Magnetization curves of an Ising model on the honeycomb lattice, with J₁, J₂, J₃, J₅ and J₆

The infinite honeycomb lattice consists of the integer points (x, y) with x − y not divisible by 3, with metric R² = x² + xy + y². Each site has a spin σ = ±1, and H = Σ J σᵢσⱼ, counting each pair once, with couplings labelled by symmetry class.

class | R² | example | pairs per site
1 | 1 | (1,0) to (0,1) | 3/2
2 | 3 | (2,0) to (0,1) | 3
3 | 4 | (−1,0) to (1,0) | 3/2
5 | 9 | (−2,0) to (1,0) | 3
6 | 12 | (−2,0) to (0,2) | 3

Bound the least energy per site E₀ at each magnetization M from 0 to 1, for (J₁, J₂, J₃, J₅, J₆) = (−20, −3, 16, 20, −16), (20, 2, −11, −8, 8), (12, 1, −2, 1, −1) and (20, 6, 13, 10, −5).

With spatial averages M = ⟨σ⟩ and C = ⟨σᵢσⱼ⟩, the energy per site is E = (3/2)J₁C₁ + 3J₂C₂ + (3/2)J₃C₃ + 3J₅C₅ + 3J₆C₆. An inequality that holds in every state of a small cluster can be averaged over all the cluster's symmetry images. That makes it a linear constraint on these moments in any configuration, periodic or not. Below, a, b, c, … are the values on a cluster's sites, in order, and brackets give the classes of their pairs. Coexisting domains of two structures attain the chord between their points (M, E). Kanamori's method proves a chord to be E₀ by writing E minus the chord as a sum of nonnegative terms.

For (−20, −3, 16, 20, −16), E = −30C₁ − 9C₂ + 24C₃ + 60C₅ − 48C₆. A search of periodic cells suggests these structures, with moments (M, C₁, C₂, C₃, C₅, C₆):
I: σ = −1 only where x − y ≡ 1, 2 mod 6 (4-site cell); (0, 1/3, −1/3, −1, −1/3, 1); E = −99
II: σ = −1 only at (1,0), (0,1), with periods (2,2), (−2,4) (8-site 2×2 cell); (1/2, 1/3, 0, 0, 0, 1); E = −58
III: σ = +1 everywhere; (1, 1, 1, 1, 1, 1); E = −3

On the pair a (−1,0), b (1,0) [in class 3], L₁ = ⟨(1−a)(1−b)⟩ = 1 − 2M + C₃ ≥ 0.
On the rhombus a (1,−1), b (−1,0), c (2,0), d (0,1) [ab, ac, ad, bd, cd in class 2; bc in 5], ⟨(a+b+c+d−1)²⟩ = 5 − 8M + 10C₂ + 2C₅ ≥ 1, as the sum is odd, so L₂ = 2 − 4M + 5C₂ + C₅ ≥ 0.
On the centred triangle a (1,−1), b (1,0), c (2,0), d (0,1) [ab, bc, bd in 1; ac, ad, cd in 2], ⟨(a−b+c+d−1)²⟩ = 5 − 4M − 6C₁ + 6C₂ ≥ 1, so L₃ = 2 − 2M − 3C₁ + 3C₂ ≥ 0.
On a (0,−1), b (−2,0), c (1,0), d (−3,2), e (0,2) [ab, ac, bd, ce in 2; ad, ae, bc, de in 5; be, cd in 6], ⟨(a−b−c+d+e)²⟩ = 5 − 8C₂ + 8C₅ − 4C₆ ≥ 1, so L₄ = 1 − 2C₂ + 2C₅ − C₆ ≥ 0.
Chord I–II is exact, as E − (82M − 99) = 24L₁ + (7/2)L₂ + 10L₃ + (113/4)L₄ + (79/4)(1 − C₆) ≥ 0.
On (−2,0), (1,0) [in class 5], L₅ = ⟨(1−a)(1−b)⟩ = 1 − 2M + C₅ ≥ 0.
Chord II–III is exact, as E − (110M − 113) = 24L₁ + 10L₃ + (39/2)L₄ + 21L₅ + (57/2)(1 − C₆) ≥ 0.

So in a field, with energy E − hM, M = 0 for 0 < h < 82, M = 1/2 for 82 < h < 110 and M = 1 for h > 110. A linear program at fixed M also bounds E₀, starting from the range that the one-site moment leaves each term alone (Fréchet's inequalities). The table gives its bound at the M of I and II as larger clusters are admitted, and the worst gap there, relative to the 99 by which I beats a random arrangement with the same M, which has E = 0.

M | 0 | 1/2 | gap
each term alone (Fréchet) | −171 | −87 | 73%
plus L on ≤ 4 sites | −171 | −87 | 73%
plus L on ≤ 5 sites | −99 | −58 | 0

For (20, 2, −11, −8, 8), E = 30C₁ + 6C₂ − (33/2)C₃ − 24C₅ + 24C₆. The candidates are:
IV: σ = −1 only at (1,0), (2,0), (0,1), with periods (3,0), (0,3) (6-site √3×√3 cell); (0, −1/9, −1/3, −1/9, 1, −1/3); E = −71/2
V: σ = −1 only where y ≡ 0 mod 3 (6-site √3×√3 cell); (1/3, 1/9, −1/3, 1/9, 1, −1/3); E = −65/2
VI: σ = −1 only at (0,1), with periods (3,0), (0,3) (6-site √3×√3 cell); (2/3, 1/3, 1/3, 1/3, 1, 1/3); E = −19/2
III: M = 1, E = 39/2

On (1,0), (4,0), (0,2) [ac in 2; ab in 5; bc in 6], (b+c−a)² ≥ 1 gives L₆ = 1 − C₂ − C₅ + C₆ ≥ 0.
On (2,−2), (−2,0), (0,2) [all pairs in class 6], (a+b+c)² ≥ 1 gives L₇ = 1 + 3C₆ ≥ 0.
On (−1,0), (1,0), (2,0) [bc in 1; ab in 3; ac in 5], (b+c−a)² ≥ 1 gives L₈ = 1 + C₁ − C₃ − C₅ ≥ 0.
On the regular hexagon a (1,0), b (2,0), c (0,1), d (2,1), e (0,2), f (1,2) [ab, ac, bd, ce, df, ef in 1; ad, ae, bc, bf, cf, de in 2; af, be, cd in 3], ⟨(a+b+c+d+e+f−1)²⟩ = 7 − 12M + 12C₁ + 12C₂ + 6C₃ ≥ 1, so L₉ = 1 − 2M + 2C₁ + 2C₂ + C₃ ≥ 0.
Chord IV–V is exact, as E − (9M − 71/2) = 3L₆ + 7L₇ + 21L₈ + (9/2)L₉ ≥ 0.
On (−2,0), (0,2) [in class 6], L₁₀ = ⟨(1−a)(1−b)⟩ = 1 − 2M + C₆ ≥ 0.
On the sites of L₉, ⟨(a+b+c+d+e+f−3)²⟩ = 15 − 36M + 12C₁ + 12C₂ + 6C₃ ≥ 1, so L₁₁ = 7 − 18M + 6C₁ + 6C₂ + 3C₃ ≥ 0.
Chord V–VI is exact, as E − (69M − 111/2) = 3L₆ + 21L₈ + 21L₁₀ + (3/2)L₁₁ ≥ 0.
On (2,0), (0,1) [in class 2], L₁₂ = ⟨(1−a)(1−b)⟩ = 1 − 2M + C₂ ≥ 0.
On (1,0), (0,1) [in class 1], L₁₃ = ⟨(1−a)(1−b)⟩ = 1 − 2M + C₁ ≥ 0.
Chord VI–III is exact, as E − (87M − 135/2) = (15/2)L₁ + 24L₈ + 24L₁₀ + 6L₁₂ + 6L₁₃ ≥ 0.
So M = 0 for 0 < h < 9, M = 1/3 for 9 < h < 69, M = 2/3 for 69 < h < 87 and M = 1 for h > 87. At M = 0 the linear program's bound, with Fréchet's inequalities always kept, drops from −71/2 to −79/2 without L₆, −99/2 without L₇, −141/2 without L₈ and −83/2 without L₉. No other single L matters there.

For (12, 1, −2, 1, −1), E = 18C₁ + 3C₂ − 3C₃ + 3C₅ − 3C₆. The candidates are:
VII: σ = −1 only where x + y ≡ 0 mod 2 (4-site cell); (0, −1/3, −1/3, 1, −1/3, 1); E = −14
VIII: σ = −1 only at (0,1), (2,1), with periods (2,2), (−2,4) (8-site 2×2 cell); (1/2, 0, 0, 1, 0, 1); E = −6
III: M = 1, E = 18

On (−1,0), (1,0), (0,1) [bc in 1; ac in 2; ab in 3], (b+c−a)² ≥ 1 gives L₁₄ = 1 + C₁ − C₂ − C₃ ≥ 0.
On the sites of L₃, ⟨(a+b+c+d−1)²⟩ = 5 − 8M + 6C₁ + 6C₂ ≥ 1, so L₁₅ = 2 − 4M + 3C₁ + 3C₂ ≥ 0.
On a (−1,0), b (1,0), c (2,0), d (−1,1), e (0,1), f (1,2) [ad, bc, be, de in 1; ae, bd, ce, cf, ef in 2; ab, bf in 3; cd, df in a further class 4, with R² = 7; ac in 5; af in 6], ⟨(a+b+c+d+e−f−1)²⟩ = 7 − 8M + 8C₁ + 2C₂ + 2C₅ − 2C₆ ≥ 1, so L₁₆ = 3 − 4M + 4C₁ + C₂ + C₅ − C₆ ≥ 0.
Chord VII–VIII is exact, as E − (16M − 14) = 3L₁₄ + L₁₅ + 3L₁₆ ≥ 0.
Chord VIII–III is exact, as E − (48M − 30) = 6L₅ + 3L₈ + 3L₁₂ + 15L₁₃ + 3(1 − C₆) ≥ 0.
So M = 0 for 0 < h < 16, M = 1/2 for 16 < h < 48 and M = 1 for h > 48. At M = 0 the linear program's bound drops from −14 to −16 without L₁₄, −44/3 without L₁₅ and −16 without L₁₆. No other single L matters there.

For (20, 6, 13, 10, −5), E = 30C₁ + 18C₂ + (39/2)C₃ + 30C₅ − 15C₆. The candidates are:
I: M = 0, E = −81/2
IX: σ = −1 only at (1,0), (2,0), (0,1), with periods (2,2), (−2,4) (8-site 2×2 cell); (1/4, 1/6, −1/6, −1/2, −1/6, 1); E = −111/4
II: M = 1/2, E = −5
X: σ = −1 only at (0,1), with periods (2,2), (−2,4) (8-site 2×2 cell); (3/4, 1/2, 1/2, 1/2, 1/2, 1); E = 135/4
III: M = 1, E = 165/2

Chord I–IX is exact, as E − (51M − 81/2) = (9/2)L₁ + 3L₂ + (27/2)L₄ + 15L₉ + (3/2)(1 − C₆) ≥ 0.
On the centred triangle a (−1,0), b (2,0), c (0,1), d (−1,3) [ac, bc, cd in 2; ab, ad, bd in 5], ⟨(a+b+c+d−1)²⟩ = 5 − 8M + 6C₂ + 6C₅ ≥ 1, so L₁₇ = 2 − 4M + 3C₂ + 3C₅ ≥ 0.
On a (0,−1), b (1,−1), c (−1,0), d (1,0), e (2,0), f (−1,1), g (0,1), k (−2,2), l (0,2), add these lines, whose means follow the arrows:
  −3(e + k) − 6(a + b + c + d + f + g + l) → −48M
  5(de + fk) + 2(ab + ac + bd + cf + dg + fg + gl) → 24C₁
  2(ad + af + bc + bg + cg + df + dl + fl) + be + ck + eg + gk → 20C₂
  2(ag + bf + cd) + el + kl → 8C₃
  2al + bk + ce → 4C₅
  −8ek → −8C₆
  2(bl + cl) + ae + ak − 3(dk + ef) → 0, in class 4
Over 2⁹ states the least sum is −24, so L₁₈ = 6 − 12M + 6C₁ + 5C₂ + 2C₃ + C₅ − 2C₆ ≥ 0.
On a cluster of 9 sites, optimized weights (not listed), checked on all 2⁹ states, give L₁₉ = 8 − 16M + 6C₁ + 3C₂ + 4C₃ + 3C₅ − 2C₆ ≥ 0.
Chord IX–II is exact, as E − (91M − 101/2) = (7/2)L₁ + 5L₄ + 3L₁₇ + 2L₁₈ + 3L₁₉ ≥ 0.
On the sites of L₁₈, add:
  −5(e + k) − 10(a + b + c + d + f + g + l) → −80M
  5(de + fk) + 2(ab + ac + bd + cf + dg + fg + gl) → 24C₁
  2(ad + af + bc + bg + cg + df + dl + fl) + eg + gk → 18C₂
  2(ag + bf + cd) + el + kl → 8C₃
  2(al + bk + ce) → 6C₅
  −8ek → −8C₆
  2(bl + cl) + ae + ak − 3(dk + ef) → 0, in class 4
Over 2⁹ states the least sum is −40, so L₂₀ = 20 − 40M + 12C₁ + 9C₂ + 4C₃ + 3C₅ − 4C₆ ≥ 0.
Chord II–X is exact, as E − (155M − 165/2) = (19/2)L₁ + (9/4)L₄ + 18L₅ + (5/2)L₂₀ + (11/4)(1 − C₆) ≥ 0.
Chord X–III is exact, as E − (195M − 225/2) = (39/2)L₁ + 30L₅ + 18L₁₂ + 30L₁₃ + 15(1 − C₆) ≥ 0.
So M = 0 for 0 < h < 51, M = 1/4 for 51 < h < 91, M = 1/2 for 91 < h < 155, M = 3/4 for 155 < h < 195 and M = 1 for h > 195. At M = 0 the linear program's bound drops from −81/2 to −235/4 without L₄ and −101/2 without L₉. No other single L matters there.

The searches whose results were kept took 0.9 s.